14 particles with the Riesz repulsion 1/r⁶ in a periodic 2D cell

14 identical classical particles lie in a periodic cell of area 14, which is a 1 : √3 rectangle. They and their images interact by v(r) = 1/r⁶. Enclose e₀, the least value of the energy per particle e.

Bounds, including the one on the difference from the infinite crystal, are rounded outwards (lower ones down, upper ones up). Gaps come from the printed bounds.

The edges are 2.843, 4.924, and the wave exp(2πik·x) with indices (n₁ n₂) has k² = q/24.249, where q = 3n₁² + n₂². Take Ewald's split v = s + w with s = ∫ exp(−τr²) τ² dτ/Γ(3) over τ > π, and let a hat denote the Fourier transform. Then e = b + ½ Σ s(r) + ½ Σ m ŵ(k). The first sum is over a particle's partners and images, averaged over particles, and the second over k ≠ 0, with m = |Σ exp(2πik·x)|²/196. The constant is b = [ŵ(0) − w(0)]/2 = 1.2919282. Both sums are nonnegative, so e₀ ≥ 1.291.

A Bravais lattice fits if its reciprocal basis has integer indices with determinant ±14. The best found are:
basis | q | first three r (partners) | ½ Σ s | ½ Σ m ŵ | e, at most
(1 5) (3 1) | 28, 28 | 1.075 (6), 1.861 (6), 2.149 (6) | 0.5805543 | 0.1981458 | 2.0706283
(2 3) (2 −4) | 21, 28 | 0.931 (2), 1.075 (2), 1.422 (4) | 0.9574 | 0.2655 | 2.515
(1 4) (3 −2) | 19, 31 | 0.885 (2), 1.131 (2), 1.407 (2) | 1.2744 | 0.3122 | 2.879
(2 −2) (1 6) | 16, 39 | 0.812 (2), 1.268 (2), 1.332 (2) | 2.33 | 0.45 | 4.08
None of 304 numerical descents beats the first.

Following Delsarte and Yudin, move a function g(x) = Σ g_k cos(2πk·x)/14 from the first sum to the second. Both stay nonnegative if g lies below s summed over images and g_k ≥ −ŵ(k), and the bound rises by [g₀ − g(0)]/2. Linear programs find g, and Taylor bounds on boxes prove the inequality. Gaps are relative to the 0.779 between b and the upper bound. Unused waves have g_k = 0, so their ½ Σ m ŵ is dropped, which is listed for the best trial on the same scale. The relaxed (dual) optimum can give an unused wave an impossible m ≤ −0.002, and the first with k² < 5.5 is named.
q up to | waves | lower bound | gap | dropped | violated | seconds
7 | 14 | 1.475 | 76% | 25% | m(0 3) = −0.59 | 0.2
16 | 32 | 1.846 | 29% | 25% | m(1 4) = −0.17 | 0.2
27 | 44 | 1.865 | 26% | 25% | m(3 3) = −0.17 | 0.2
52 | 102 | 2.0705612 | 0.0086% | under 0.1% | – | 0.5 (second of two passes)
81 | 148 | 2.0705615 | 0.0086% | under 0.1% | – | 0.3
121 | 218 | 2.0706272 | 0.00014% | under 0.1% | – | 0.3 (second of two passes)
So 2.0706272 ≤ e₀ ≤ 2.0706283. The smallest gaps also reflect the solver's tolerance, which tightens from row to row.

Some waves of the best certificate, with m averaged over those related by symmetry (uncertified; 0 means zero within the solvers' tolerance):
indices | number | q | k | ŵ | ŵ + g_k | m, relaxed | m, trial
(0 1) | 2 | 1 | 0.203 | 6.13 | 9.82 | 0 | 0
(1 0) | 2 | 3 | 0.352 | 4.06 | 6.62 | 0 | 0
(0 2) | 2 | 4 | 0.406 | 3.34 | 5.50 | 0 | 0
(1 3) | 4 | 12 | 0.703 | 0.820 | 1.01 | 0 | 0
(2 0) | 2 | 12 | 0.703 | 0.820 | 1.02 | 0 | 0
(2 1) | 4 | 13 | 0.732 | 0.695 | 0.828 | 0 | 0
(0 4) | 2 | 16 | 0.812 | 0.427 | 0.353 | 0 | 0
(2 2) | 4 | 16 | 0.812 | 0.427 | 0.318 | 0 | 0
(1 4) | 4 | 19 | 0.885 | 0.265 | 0.059 | 0 | 0
(2 3) | 4 | 21 | 0.931 | 0.193 | 0.00031 | 0 | 0
(0 5) | 2 | 25 | 1.015 | 0.104 | 0.00016 | 0 | 0
(3 0) | 2 | 27 | 1.055 | 0.0768 | 0.00011 | 0 | 0
(1 5) | 4 | 28 | 1.075 | 0.0660 | 0 | 0.50 | 0.50
(2 4) | 4 | 28 | 1.075 | 0.0660 | 0 | 0.50 | 0.50
(3 1) | 4 | 28 | 1.075 | 0.0660 | 0 | 0.50 | 0.50
(3 2) | 4 | 31 | 1.131 | 0.0420 | 0.00012 | 0 | 0
(0 6) | 2 | 36 | 1.218 | 0.0199 | 0.028 | 0 | 0
(3 3) | 4 | 36 | 1.218 | 0.0199 | 0.00046 | 0 | 0
(2 5) | 4 | 37 | 1.235 | 0.0172 | 0.00019 | 0 | 0
(1 6) | 4 | 39 | 1.268 | 0.0128 | 0.015 | 0 | 0

The infinite triangular crystal has e = 2.0706283. The trial matches that, and nothing in this cell is more than 1.1×10⁻⁶ lower.